What an optimal T2′ certificate looks like

Example 1: the radical CH₂Br (SMILES [CH2]Br) with its C–Br bond stretched to 2.75 Å, in cc-pVDZ

The radical CH₂Br (SMILES [CH2]Br), with its C–Br bond stretched from 1.83 to 2.75 Å. Its nuclei are fixed at these points, in Å:
C 2.215 0.025 0
Br −0.535 −0.002 0
H3 2.721 −0.033 −0.941
H4 2.721 −0.033 0.941
We keep 13 electrons in 36 delocalized ROHF/cc-pVDZ orbitals of the doublet, and freeze 30 core electrons. They are named by their main parts. Filled in Hartree–Fock: 1 = σ(C–H3) + σ(C–H4) + s(Br), 2 = σ(C–H3) + σ(C–H4) − s(Br), 3 = σ(C–H3) − σ(C–H4), 4 = σ(C–Br), 5 = p(Br), 6 = pz(Br). Half filled: 7 = p(C). Empty: 8 = σ*(C–Br), 9 = σ*(C–Br) − σ*(C–H3) − σ*(C–H4), 10 = σ*(C–H3) − σ*(C–H4). Outer (empty, and beyond the valence shells): 11–19 = s, px, py, pz, dxy, dyz, dz², dxz, dx²−y² on C; 20–28 = s, px, py, pz, dxy, dyz, dz², dxz, dx²−y² on Br; 29–32 = s, px, py, pz on H3; 33–36 = s, px, py, pz on H4.

H is the Hamiltonian in these orbitals, defined by its integrals rounded to doubles, and E₀ is its lowest doublet energy, in this finite basis and not the continuum. Energies are in millihartree, measured from the Hartree–Fock energy, rounded to −2611.25342 hartree. Hartree–Fock means the solution that our iterations reach, which need not be the lowest. Bounds are proved, rounding errors included, and other numbers are only computed. The bounds are rounded outwards, and the windows between them come from the printed numbers. A solve can stop short of its optimum, usually by under 0.1 millihartree, so two solves of the same program can differ slightly.

A lower bound L comes from a semidefinite program that writes H − L as a sum of squares, plus terms that vanish at this electron number and spin. The P, Q and G conditions supply the squares O†O in which O is a sum of terms a_p a_q (P), of terms a†_p a†_q (Q), or of terms a†_p a_q and a constant (G). The T2′ condition supplies (C + u)†(C + u) + (C + v)(C + v)†, whose three-body parts cancel. Here C is a sum of cubic terms a†_p a_q a_r, and u and v are sums of single annihilators. We take the state with S_z = S, and use the terms of T2′ that change S_z by ½. The dual program minimizes the energy over one- and two-electron density matrices that give the vanishing terms a zero mean and no allowed square a negative one. No real state need have these relaxed density matrices. A square's mean is a quadratic form in its coefficients, so each condition says that this form's matrix has no negative eigenvalue. To write it, we normal-order the terms with respect to Hartree–Fock, and count distinct products of spin-orbital operators as orthonormal.

An upper bound comes from a trial state, for which we try two or more choices of orbitals and starting point, suggested by a rough solve with T2′, and keep the most promising. Apart from the bound, we compute the state's second-order perturbation correction, from a random sample of its terms if there are too many to sum. After the rough solve, each solve starts near the trial state's density matrices or from an earlier solution, so a relaxed value that hardly affects the lower bound can stay too close to the trial state's.

A selected-CI trial state of about 1 million determinants in localized orbitals gives E₀ ≤ −294.4, and second-order perturbation theory would lower its energy by 3.7. P, Q and G give E₀ ≥ −378.5, so the window between the bounds is 84.1 wide. Adding T2′ gives E₀ ≥ −301.5, a window of 7.1.

Where the energy is. The pair energy of two occupied orbitals is the mean of the terms of H that move an electron from each into the empty orbitals.
pair (a selection) | in the trial state | relaxed, with P, Q and G | relaxed, with T2′ too
1,2 | −8.4 | −15.3 | −8.7
2,3 | −15.0 | −17.8 | −15.5
2,4 | −8.6 | −11.4 | −8.8
3,3 | −19.2 | −23.0 | −19.8
3,4 | −10.3 | −11.7 | −10.7
3,7 | −11.3 | −12.9 | −11.8
4,4 | −35.9 | −35.4 | −35.2
4,5 | −13.4 | −15.4 | −13.8
5,5 | −13.3 | −17.0 | −13.6
5,6 | −19.6 | −19.9 | −20.2
6,6 | −13.5 | −17.6 | −13.9

Where the slack is. The certificate isn't unique, since a conserved quantity such as N̂ times an annihilator can be moved between C and u and v. We move all of those out of C, which makes its coefficients traceless. A block's weight is the sum of its squared coefficients, its rank counts its orthogonal squares that weigh over 1 millihartree, and its slack is the mean of its squares in the trial state. The slacks add up to the window, apart from rounding. With T2′, the ranks can depend on how many squares our solver starts with, and need not be what the optimum requires. With P, Q and G alone:
block | rank | weight | slack
same-spin P | 687 | 61000 | 8.32
opposite-spin P | 797 | 71000 | 17.52
same-spin Q | 5 | 60 | 0.38
opposite-spin Q | 19 | 1600 | 7.80
spin-conserving G | 305 | 54000 | 39.33
spin-flip G | 232 | 16000 | 10.62
With T2′:
block | rank | weight | slack
same-spin P | 178 | 7700 | 0.02
opposite-spin P | 178 | 16000 | 0.17
same-spin Q | 0 | under 1 | 0.00
opposite-spin Q | 5 | 470 | 0.19
spin-conserving G | 52 | 4500 | 0.85
spin-flip G | 23 | 220 | 0.01
T2′ | 80 | 72000 | 5.73

Dressed annihilators. The Hartree–Fock state is annihilated by a_s if s is empty and by a†_s if s is filled. So call a_s the leading term of s, in u if s is empty and in v if it is filled. Let Z be the Gram matrix of the T2′ squares' coefficients, and let W be its block on the leading terms. Column s of Z W⁻¹ defines a square τ_s with the coefficient 1 on the leading term of s and 0 on the other leading terms. Here W is nearly singular, so in forming the τ_s we don't count the leading terms of 7↑, 8↑, 5↓ and 6↓. With no repulsion, W could be f − μ on the empty orbitals and μ − f on the filled ones, for the Fock matrix f and a Fermi level μ. The table compares them, for the valence orbitals and one outer orbital of each type. It then gives, in thousandths, the trial state's mean of the leading term's square alone (n_s or 1 − n_s, for one spin), its mean of τ_s, and the mean of τ_s at the relaxed density matrices of P, Q and G, where a negative value is a violation. We start the solver with each W_ss near |f_ss − μ|. We stop it once the bound has settled, so a W_ss that hardly affects the bound can still be well off its optimal value.
orbital (a selection) | f_ss | W_ss | leading term alone | τ_s | τ_s, relaxed
1↑ | −978 | 486 | 11.9 | 0.36 | −11.6
1↓ | −942 | 457 | 16.0 | 0.44 | −15.5
2↑ | −950 | 455 | 13.6 | 0.41 | −12.3
2↓ | −902 | 416 | 17.9 | 0.52 | −16.8
3↑ | −678 | 214 | 19.8 | 0.59 | −7.9
3↓ | −655 | 186 | 21.4 | 0.71 | −9.5
4↑ | −412 | 87 | 143.4 | 2.24 | −27.9
4↓ | −397 | 59 | 140.7 | 4.33 | −34.1
5↑ | −394 | 25 | 19.3 | 2.66 | 11.6
5↓ | −391 | 18 | 20.9 | – | –
6↑ | −392 | 16 | 17.4 | 4.03 | 25.5
6↓ | −392 | 6 | 17.4 | – | –
7↑ | −467 | 9 | 60.2 | – | –
7↓ | 110 | 35 | 39.9 | 3.81 | 4.2
8↑ | −20 | 8 | 184.3 | – | –
8↓ | 9 | 34 | 105.2 | 4.92 | −21.6
9↑ | 489 | 440 | 11.8 | 0.24 | −3.7
9↓ | 523 | 467 | 10.8 | 0.21 | −2.2
10↑ | 626 | 546 | 10.4 | 0.19 | −3.1
10↓ | 645 | 573 | 10.4 | 0.18 | −1.8
11↑ | 998 | 926 | 1.6 | 0.08 | −0.6
12↑ | 787 | 731 | 2.6 | 0.10 | −1.3
15↑ | 1378 | 1298 | 2.7 | 0.07 | −1.6
20↑ | 755 | 679 | 3.0 | 0.10 | −1.3
21↑ | 843 | 776 | 2.3 | 0.08 | −0.9
24↑ | 805 | 745 | 6.1 | 0.18 | −4.6
29↑ | 517 | 490 | 1.2 | 0.08 | 0.1
30↑ | 1924 | 1724 | 0.8 | 0.03 | −0.2

Off the diagonal, for spin up:
orbitals (a selection) | f_st | W_st
4,7 (occupied) | −33 | 12
2,7 (occupied) | −24 | 14
1,7 (occupied) | −22 | 13
1,2 (occupied) | −20 | −26
17,30 (empty) | 363 | 332
16,31 (empty) | 334 | 290
18,36 (empty) | 300 | 285
34,36 (empty) | 295 | 246

Double excitations. If the state has the amplitude t on the excitation i↑ j↓ → a↑ b↓, then to first order τ_a needs the term −t a†_b↓ a_j↓ a_i↑ and τ_i the term t a†_j↓ a_b↓ a_a↑, in order to vanish on it. First-order perturbation theory with the diagonal of f gives t = −(ai|bj)/Δ, where Δ = f_aa + f_bb − f_ii − f_jj. The trial state's counterpart is ⟨a†_a↑ a†_b↓ a_j↓ a_i↑⟩.
i,j → a,b (a selection) | (ai|bj) | Δ | first-order t | trial state | coefficient in τ_a | in τ_i
2,2 → 9,9 | 57 | 2864 | −0.020 | −0.025 | 0.024 | −0.022
3,3 → 9,9 | 71 | 2345 | −0.030 | −0.040 | 0.041 | −0.038
3,3 → 10,10 | 115 | 2604 | −0.044 | −0.055 | 0.056 | −0.042
4,1 → 8,8 | 22 | 1343 | −0.016 | −0.031 | – | −0.028
4,4 → 8,7 | 20 | 899 | −0.022 | −0.045 | – | −0.046
4,4 → 8,8 | 121 | 798 | −0.152 | −0.253 | – | −0.269
4,5 → 8,8 | −18 | 792 | 0.023 | 0.035 | – | 0.032
5,4 → 8,8 | −18 | 780 | 0.023 | 0.034 | – | 0.039
5,5 → 22,22 | 66 | 2306 | −0.029 | −0.033 | 0.033 | −0.002
5,5 → 24,24 | 76 | 2397 | −0.032 | −0.037 | 0.034 | −0.017
5,5 → 25,25 | 76 | 2396 | −0.032 | −0.036 | 0.036 | −0.011
5,5 → 28,28 | 75 | 2475 | −0.030 | −0.036 | 0.036 | −0.021
5,6 → 24,27 | 53 | 2404 | −0.022 | −0.024 | 0.026 | −0.014
5,6 → 28,25 | −53 | 2436 | 0.022 | 0.024 | −0.027 | 0.018
6,5 → 25,28 | −53 | 2434 | 0.022 | 0.025 | −0.026 | 0.013
6,6 → 23,23 | 67 | 2316 | −0.029 | −0.034 | 0.033 | 0.003
6,6 → 25,25 | 77 | 2395 | −0.032 | −0.036 | 0.036 | −0.016
6,6 → 26,26 | 98 | 2421 | −0.040 | −0.048 | 0.047 | −0.025
6,6 → 27,27 | 77 | 2409 | −0.032 | −0.038 | 0.034 | −0.024
7,1 → 8,7 | 16 | 1499 | −0.011 | −0.025 | – | –
7,2 → 9,7 | −32 | 1968 | 0.016 | 0.030 | −0.035 | –
7,3 → 13,10 | −62 | 2377 | 0.026 | 0.028 | −0.033 | –
7,4 → 8,7 | 13 | 954 | −0.014 | −0.146 | – | –
7,4 → 8,8 | −13 | 853 | 0.015 | 0.034 | – | –

Other terms. These are the largest coefficients of a†_p↓ a_q↓ a_r↑ in some of the τ_s for spin up. Before each we give the integral (sr|pq), to which its product with a†_s contributes.

τ_3:
p,q,r | (sr|pq) | coefficient
35,35,2 | −123 | 0.14
31,31,2 | 123 | −0.14
32,32,2 | 118 | −0.12
36,36,2 | −118 | 0.12
30,30,2 | 126 | −0.11
34,34,2 | −126 | 0.11
35,35,3 | 476 | −0.11
10,10,3 | 534 | −0.11

τ_5:
p,q,r | (sr|pq) | coefficient
20,5,20 | 25 | −0.32
22,22,5 | 397 | −0.31
6,5,6 | 26 | −0.30
28,24,4 | 1 | 0.23
25,6,26 | −18 | −0.22
25,25,5 | 447 | −0.22
22,21,4 | 15 | −0.21
26,25,6 | 11 | −0.20

How the squares rebuild H. The term a†_s↑ a†_p↓ a_q↓ a_r↑ has the coefficient (sr|pq) in H. The T2′ squares supply it through products of a cubic term with a single operator from u or v, which can carry any of the four indices, and through products of two cubic terms. Up to rounding, the parts in each row add up to the integral.
integral (a selection) | value | single s | single r | single p | single q | two cubic terms | P | Q and G
(1,2|1,2) | 175 | 19 | 13 | 20 | 15 | 64 | 1 | 42
(1,2|4,8) | 125 | 22 | 4 | 27 | 15 | 47 | 0 | 10
(2,3|2,3) | 94 | 18 | 12 | 24 | 12 | 18 | 1 | 8
(2,3|9,10) | −87 | −23 | −18 | −4 | −6 | −27 | −2 | −8
(3,10|3,10) | 115 | 9 | 32 | 8 | 32 | 13 | 11 | 10
(4,8|4,8) | 121 | 27 | 1 | 20 | 15 | 44 | 3 | 12
(7,13|7,13) | 100 | 0 | 49 | 1 | 33 | 10 | 0 | 8
(7,15|7,15) | 80 | 0 | 21 | 0 | 12 | 4 | 38 | 5
(9,10|9,10) | 110 | 2 | −1 | 3 | 1 | 40 | 56 | 8

Example 2: triplet methylnitrene, in cc-pVDZ

The definitions and methods carry over from above, with every symbol now referring to this example.

Triplet methylnitrene (CH₃N, SMILES C[N]). Its nuclei are fixed at these points, in Å:
C 0 0.515 0
N 0 −0.834 0
H3 −0.515 0.917 −0.891
H4 −0.515 0.917 0.891
H5 1.029 0.917 0
We keep 12 electrons in 41 localized ROHF/cc-pVDZ orbitals of the triplet, and freeze 4 core electrons. Filled in Hartree–Fock: 1 = σ(C–N), 2 = σ(C–H3), 3 = σ(C–H4), 4 = σ(C–H5), 5 = sp(N). Half filled: 6 = px(N), 7 = pz(N). Empty: 8 = σ*(C–N), 9 = σ*(C–H3), 10 = σ*(C–H4), 11 = σ*(C–H5). Outer (empty, and beyond the valence shells): 12–20 = s, px, py, pz, dxy, dyz, dz², dxz, dx²−y² on C; 21–29 = s, px, py, pz, dxy, dyz, dz², dxz, dx²−y² on N; 30–33 = s, px, py, pz on H3; 34–37 = s, px, py, pz on H4; 38–41 = s, px, py, pz on H5.

H is the Hamiltonian in these orbitals, defined by its integrals rounded to doubles, and E₀ is its lowest triplet energy, in this finite basis and not the continuum. Energies are in millihartree, measured from the Hartree–Fock energy, rounded to −93.99801 hartree.

A selected-CI trial state of about 1 million determinants in localized orbitals gives E₀ ≤ −286.6, and second-order perturbation theory would lower its energy by 6.4. P, Q and G give E₀ ≥ −368.4, so the window between the bounds is 81.8 wide. Adding T2′ gives E₀ ≥ −296.0, a window of 9.4.

Where the energy is.
pair (a selection) | in the trial state | relaxed, with P, Q and G | relaxed, with T2′ too
1,1: σ(C–N), σ(C–N) | −18.3 | −26.4 | −18.9
1,2: σ(C–N), σ(C–H3) | −8.1 | −11.4 | −8.7
1,5: σ(C–N), sp(N) | −7.2 | −7.8 | −7.7
1,7: σ(C–N), pz(N) | −9.1 | −11.9 | −9.5
2,3: σ(C–H3), σ(C–H4) | −10.8 | −14.0 | −11.7
4,4: σ(C–H5), σ(C–H5) | −24.7 | −31.1 | −25.4
5,5: sp(N), sp(N) | −14.5 | −20.0 | −15.0
5,7: sp(N), pz(N) | −9.5 | −11.6 | −10.0
6,7: px(N), pz(N) | −6.0 | −8.1 | −6.3

Where the slack is. With P, Q and G alone:
block | rank | weight | slack
same-spin P | 1076 | 100000 | 9.13
opposite-spin P | 1181 | 120000 | 16.21
same-spin Q | 0 | under 1 | 0.00
opposite-spin Q | 13 | 1200 | 3.42
spin-conserving G | 360 | 82000 | 43.52
spin-flip G | 281 | 25000 | 9.42
With T2′:
block | rank | weight | slack
same-spin P | 291 | 14000 | 0.02
opposite-spin P | 260 | 23000 | 0.13
same-spin Q | 0 | under 1 | 0.00
opposite-spin Q | 0 | under 1 | 0.00
spin-conserving G | 43 | 3500 | 0.91
spin-flip G | 40 | 270 | 0.00
T2′ | 90 | 100000 | 8.32

Dressed annihilators. Here W is nearly singular, so in forming the τ_s we don't count the leading term of 9↑.
orbital (a selection) | f_ss | W_ss | leading term alone | τ_s | τ_s, relaxed
1↑ σ(C–N) | −995 | 754 | 15.5 | 0.54 | −10.2
1↓ σ(C–N) | −897 | 467 | 20.1 | 0.72 | −4.1
2↑ σ(C–H3) | −699 | 506 | 17.1 | 0.62 | −9.2
2↓ σ(C–H3) | −670 | 307 | 21.8 | 0.91 | −11.1
3↑ σ(C–H4) | −699 | 506 | 17.1 | 0.62 | −9.2
3↓ σ(C–H4) | −670 | 307 | 21.8 | 0.91 | −11.1
4↑ σ(C–H5) | −699 | 506 | 17.2 | 0.60 | −9.2
4↓ σ(C–H5) | −671 | 307 | 22.0 | 0.87 | −11.1
5↑ sp(N) | −798 | 621 | 11.8 | 0.45 | −4.9
5↓ sp(N) | −599 | 209 | 19.4 | 0.71 | 17.9
6↑ px(N) | −481 | 276 | 15.0 | 0.57 | 1.2
6↓ px(N) | 205 | 58 | 11.9 | 0.98 | 0.4
7↑ pz(N) | −481 | 276 | 15.0 | 0.56 | 1.2
7↓ pz(N) | 205 | 58 | 12.0 | 0.94 | 0.4
8↑ σ*(C–N) | 698 | 349 | 15.0 | 0.47 | −6.9
8↓ σ*(C–N) | 756 | 593 | 13.6 | 0.32 | −5.0
9↑ σ*(C–H3) | 597 | 278 | 12.2 | – | –
9↓ σ*(C–H3) | 617 | 483 | 10.5 | 0.28 | −1.6
10↑ σ*(C–H4) | 597 | 278 | 12.2 | 1.09 | −9.1
10↓ σ*(C–H4) | 617 | 482 | 10.5 | 0.28 | −1.6
11↑ σ*(C–H5) | 597 | 278 | 12.3 | 1.10 | −9.2
11↓ σ*(C–H5) | 617 | 483 | 10.5 | 0.27 | −1.6
12↑ outer s(C) | 1227 | 957 | 0.8 | 0.08 | −0.2
13↑ outer px(C) | 853 | 613 | 1.8 | 0.14 | −0.3
16↑ outer dxy(C) | 1992 | 1634 | 2.2 | 0.12 | −1.4
21↑ outer s(N) | 1604 | 1264 | 3.0 | 0.09 | −0.5
22↑ outer px(N) | 1014 | 719 | 5.0 | 0.14 | −0.3
25↑ outer dxy(N) | 2300 | 1930 | 2.6 | 0.09 | −1.5
30↑ outer s(H3) | 568 | 349 | 1.2 | 0.28 | −3.4
31↑ outer px(H3) | 1962 | 1598 | 0.8 | 0.05 | −0.2

Off the diagonal, for spin up:
orbitals (a selection) | f_st | W_st
1,5 (occupied) | −274 | 246
1,4 (occupied) | −98 | 81
2,3 (occupied) | −88 | 74
4,6 (occupied) | −67 | 51
16,25 (empty) | 469 | 444
21,29 (empty) | −337 | −316
23,29 (empty) | −321 | −304
11,38 (empty) | 313 | 245

Double excitations.
i,j → a,b (a selection) | (ai|bj) | Δ | first-order t | trial state | coefficient in τ_a | in τ_i
1,1 → 8,8: σ(C–N), σ(C–N) → σ*(C–N), σ*(C–N) | 164 | 3346 | −0.049 | −0.060 | 0.061 | −0.056
3,3 → 10,10: σ(C–H4), σ(C–H4) → σ*(C–H4), σ*(C–H4) | 146 | 2583 | −0.057 | −0.074 | 0.076 | −0.066
5,5 → 21,21: sp(N), sp(N) → outer s(N), outer s(N) | 82 | 4677 | −0.018 | −0.023 | 0.023 | −0.018
5,5 → 21,23: sp(N), sp(N) → outer s(N), outer py(N) | −60 | 4134 | 0.015 | 0.021 | −0.022 | 0.017
5,5 → 23,23: sp(N), sp(N) → outer py(N), outer py(N) | 62 | 3640 | −0.017 | −0.024 | 0.026 | −0.018
5,5 → 25,6: sp(N), sp(N) → outer dxy(N), px(N) | −65 | 3902 | 0.017 | 0.022 | −0.023 | 0.023
6,1 → 8,6: px(N), σ(C–N) → σ*(C–N), px(N) | −33 | 2281 | 0.014 | 0.025 | −0.026 | 0.025
6,1 → 22,8: px(N), σ(C–N) → outer px(N), σ*(C–N) | 74 | 3148 | −0.024 | −0.025 | 0.027 | −0.017
6,4 → 11,6: px(N), σ(C–H5) → σ*(C–H5), px(N) | −18 | 1954 | 0.009 | 0.023 | −0.021 | 0.018
6,4 → 11,11: px(N), σ(C–H5) → σ*(C–H5), σ*(C–H5) | −29 | 2366 | 0.012 | 0.019 | −0.022 | 0.020
6,5 → 22,21: px(N), sp(N) → outer px(N), outer s(N) | 82 | 3770 | −0.022 | −0.024 | 0.026 | −0.018
6,5 → 22,23: px(N), sp(N) → outer px(N), outer py(N) | −53 | 3227 | 0.016 | 0.021 | −0.023 | 0.018
6,5 → 29,6: px(N), sp(N) → outer dx²−y²(N), px(N) | 78 | 3703 | −0.021 | −0.026 | 0.028 | −0.026
7,5 → 27,7: pz(N), sp(N) → outer dz²(N), pz(N) | 91 | 3423 | −0.027 | −0.032 | 0.034 | −0.031
7,5 → 28,6: pz(N), sp(N) → outer dxz(N), px(N) | 80 | 3283 | −0.024 | −0.028 | 0.031 | −0.027

Other terms.

τ_4, led by σ(C–H5):
p,q,r | (sr|pq) | coefficient
41,41,4: outer pz(H5), outer pz(H5), σ(C–H5) | 628 | −0.16
40,40,4: outer py(H5), outer py(H5), σ(C–H5) | 629 | −0.16
39,39,4: outer px(H5), outer px(H5), σ(C–H5) | 640 | −0.16
41,41,11: outer pz(H5), outer pz(H5), σ*(C–H5) | −116 | 0.13
40,40,11: outer py(H5), outer py(H5), σ*(C–H5) | −113 | 0.12
11,11,4: σ*(C–H5), σ*(C–H5), σ(C–H5) | 617 | −0.10
38,38,11: outer s(H5), outer s(H5), σ*(C–H5) | −77 | 0.10
38,11,38: outer s(H5), σ*(C–H5), outer s(H5) | −47 | 0.09

τ_5, led by sp(N):
p,q,r | (sr|pq) | coefficient
7,26,5: pz(N), outer dyz(N), sp(N) | −80 | 0.13
6,25,5: px(N), outer dxy(N), sp(N) | −80 | 0.13
5,5,5: sp(N), sp(N), sp(N) | 757 | −0.12
5,6,6: sp(N), px(N), px(N) | 99 | −0.09
5,7,7: sp(N), pz(N), pz(N) | 99 | −0.09
21,6,22: outer s(N), px(N), outer px(N) | 30 | −0.09
21,7,24: outer s(N), pz(N), outer pz(N) | 30 | −0.09
7,7,5: pz(N), pz(N), sp(N) | 622 | −0.08

τ_6, led by px(N):
p,q,r | (sr|pq) | coefficient
22,22,6: outer px(N), outer px(N), px(N) | 546 | −0.14
7,28,5: pz(N), outer dxz(N), sp(N) | 80 | −0.13
6,29,5: px(N), outer dx²−y²(N), sp(N) | 78 | −0.11
6,6,6: px(N), px(N), px(N) | 654 | −0.11
25,25,6: outer dxy(N), outer dxy(N), px(N) | 636 | −0.11
5,5,6: sp(N), sp(N), px(N) | 622 | −0.10
28,28,6: outer dxz(N), outer dxz(N), px(N) | 631 | −0.10
40,40,4: outer py(H5), outer py(H5), σ(C–H5) | −74 | 0.09

τ_11, led by σ*(C–H5):
p,q,r | (sr|pq) | coefficient
11,11,11: σ*(C–H5), σ*(C–H5), σ*(C–H5) | 618 | 0.14
39,11,39: outer px(H5), σ*(C–H5), outer px(H5) | 93 | 0.14
9,9,9: σ*(C–H3), σ*(C–H3), σ*(C–H3) | 2 | −0.14
33,9,33: outer pz(H3), σ*(C–H3), outer pz(H3) | −1 | −0.13
5,5,6: sp(N), sp(N), px(N) | −62 | −0.12
33,33,9: outer pz(H3), outer pz(H3), σ*(C–H3) | 7 | −0.11
39,39,11: outer px(H5), outer px(H5), σ*(C–H5) | 624 | 0.11
11,4,38: σ*(C–H5), σ(C–H5), outer s(H5) | −28 | 0.11

How the squares rebuild H.
integral (a selection) | value | single s | single r | single p | single q | two cubic terms | P | Q and G
(1,8|1,8) | 164 | 39 | 26 | 24 | 41 | 12 | 3 | 19
(4,11|4,11) | 146 | 33 | 24 | 19 | 40 | 15 | 8 | 8
(5,6|5,6) | 99 | 59 | 2 | 19 | 9 | 4 | 1 | 5
(5,7|6,28) | 80 | 35 | 4 | 1 | 31 | 5 | 0 | 4
(5,7|27,7) | 91 | 14 | 34 | 25 | 4 | 9 | 0 | 6
(6,22|6,22) | 118 | 10 | 36 | 1 | 47 | 5 | 7 | 11
(7,27|7,27) | 117 | 7 | 50 | 1 | 44 | 1 | 8 | 6
(9,33|9,33) | 86 | 0 | 41 | 0 | 39 | −2 | 8 | 0
(11,39|11,39) | 93 | 0 | 44 | 0 | 44 | −3 | 8 | 0